A two-electron Si quantum dot in a magnetic field

Two electrons move in a continuous plane with ħω₀ = 2 meV of parabolic confinement and a perpendicular field of 0.9 T. Si is modelled by one band with m* = 0.19, dielectric constant 11.7 and |g*| = 2, taking 1 hartree = 27211.4 meV and μ_B = 0.057884 meV/T as exact. Is the ground state a singlet or a triplet?

Bounds on ε, on energies and on the fields at which levels change order are rounded outwards (lower ones down, upper ones up). Percentages come from the printed bounds.

In meV, ½ħω_c = 0.057884 × 0.9/0.19 = 0.274187, ħω = √(2² + 0.274187²) = 2.01871, and the effective hartree is 27211.4 × 0.19/11.7² = 37.7688. So the relative motion is p² + r²/4 + λ/r with λ = √(37.7688/2.01871) = 4.32543. If λ/r raises its lowest level of angular momentum m by ε, the energy is 2.01871(2 + m + ε) − 0.274187m, less 2 × 0.057884 × 0.9 = 0.10419 for the triplets of odd m. Only m ≥ 0 can win.

In the free state, Bazley gives ε ≥ min(λ/⟨r⟩, 2), and first order ε ≤ λ⟨r⟩/(2m + 1). The tangent 1/r ≥ 3/2a − r²/2a³ leaves an oscillator.
m | ⟨r⟩ | Bazley | a | tangent | first order
0 | √(π/2) | 2.000 | 2.2 | 2.9492 + 1(√0.1876 − 1), so 2.382 | 5.422
1 | (3/2)√(π/2) | 2.000 | 2.5 | 2.5953 + 2(√0.4463 − 1), so 1.931 | 2.711
2 | (15/8)√(π/2) | 1.840 | 2.8 | 2.3172 + 3(√0.6059 − 1), so 1.652 | 2.033

Now let f be that state times n powers of r. Rayleigh–Ritz gives upper bounds, and the inner projection λ/r ≥ λ|g⟩⟨g|r|g⟩⁻¹⟨g|, on the functions g = (free Hamiltonian − energy)f, gives lower ones.
m | at λ = 0 | simple bounds | n = 8
0 | 4.037 | [8.845, 14.983] | [10.11253, 10.11254]
1 | 5.678 | [9.715, 11.151] | [10.25477, 10.25478]
2 | 7.526 | [11.240, 11.631] | [11.27467, 11.27468]
The tangent at a = 3.1 puts m = 3 above 12.119 even with the Zeeman term, and rises by about 1.4 for each further m. So the ground state is the m = 0 singlet, with the m = 1 triplet 0.14223 to 0.14225 meV higher. Of the listed m, the simple bounds would leave m = 0 and 1 open.

The first five m have these energies at other fields, where a higher m may lie lower.
B (T) | ħω | λ | m = 0 | m = 1 | m = 2 | m = 3 | m = 4
0 | √(4 + 0²) = 2.000 | 4.346 | [10.038, 10.039] | [10.552, 10.553] | [11.729, 11.730] | [13.216, 13.217] | [14.863, 14.864]
0.225 | √(4 + 0.068547²) = 2.0012 | 4.344 | [10.043, 10.044] | [10.463, 10.464] | [11.598, 11.599] | [12.991, 12.992] | [14.596, 14.597]
0.45 | √(4 + 0.13709²) = 2.0047 | 4.341 | [10.057, 10.058] | [10.383, 10.384] | [11.478, 11.479] | [12.780, 12.781] | [14.346, 14.347]
1.35 | √(4 + 0.4113²) = 2.042 | 4.301 | [10.203, 10.204] | [10.164, 10.165] | [11.116, 11.117] | [12.070, 12.071] | [13.500, 13.501]
1.8 | √(4 + 0.54837²) = 2.0738 | 4.268 | [10.329, 10.330] | [10.112, 10.113] | [11.001, 11.002] | [11.793, 11.794] | [13.166, 13.167]
2.7 | √(4 + 0.8226²) = 2.163 | 4.179 | [10.676, 10.677] | [10.112, 10.113] | [10.895, 10.896] | [11.383, 11.384] | [12.666, 12.667]

These selected pairs of levels provably change order:
m | n | between (T) | width/upper end | time
0 and 1 | 2 | not resolved | – | –
0 and 1 | 3 | 1.233 and 1.270 | 2.9% | 0.25 s
0 and 1 | 4 | 1.25262 and 1.25263 | 0.00080% | 0.18 s
1 and 3 | 8 | 6.46170 and 6.46171 | 0.00015% | 0.23 s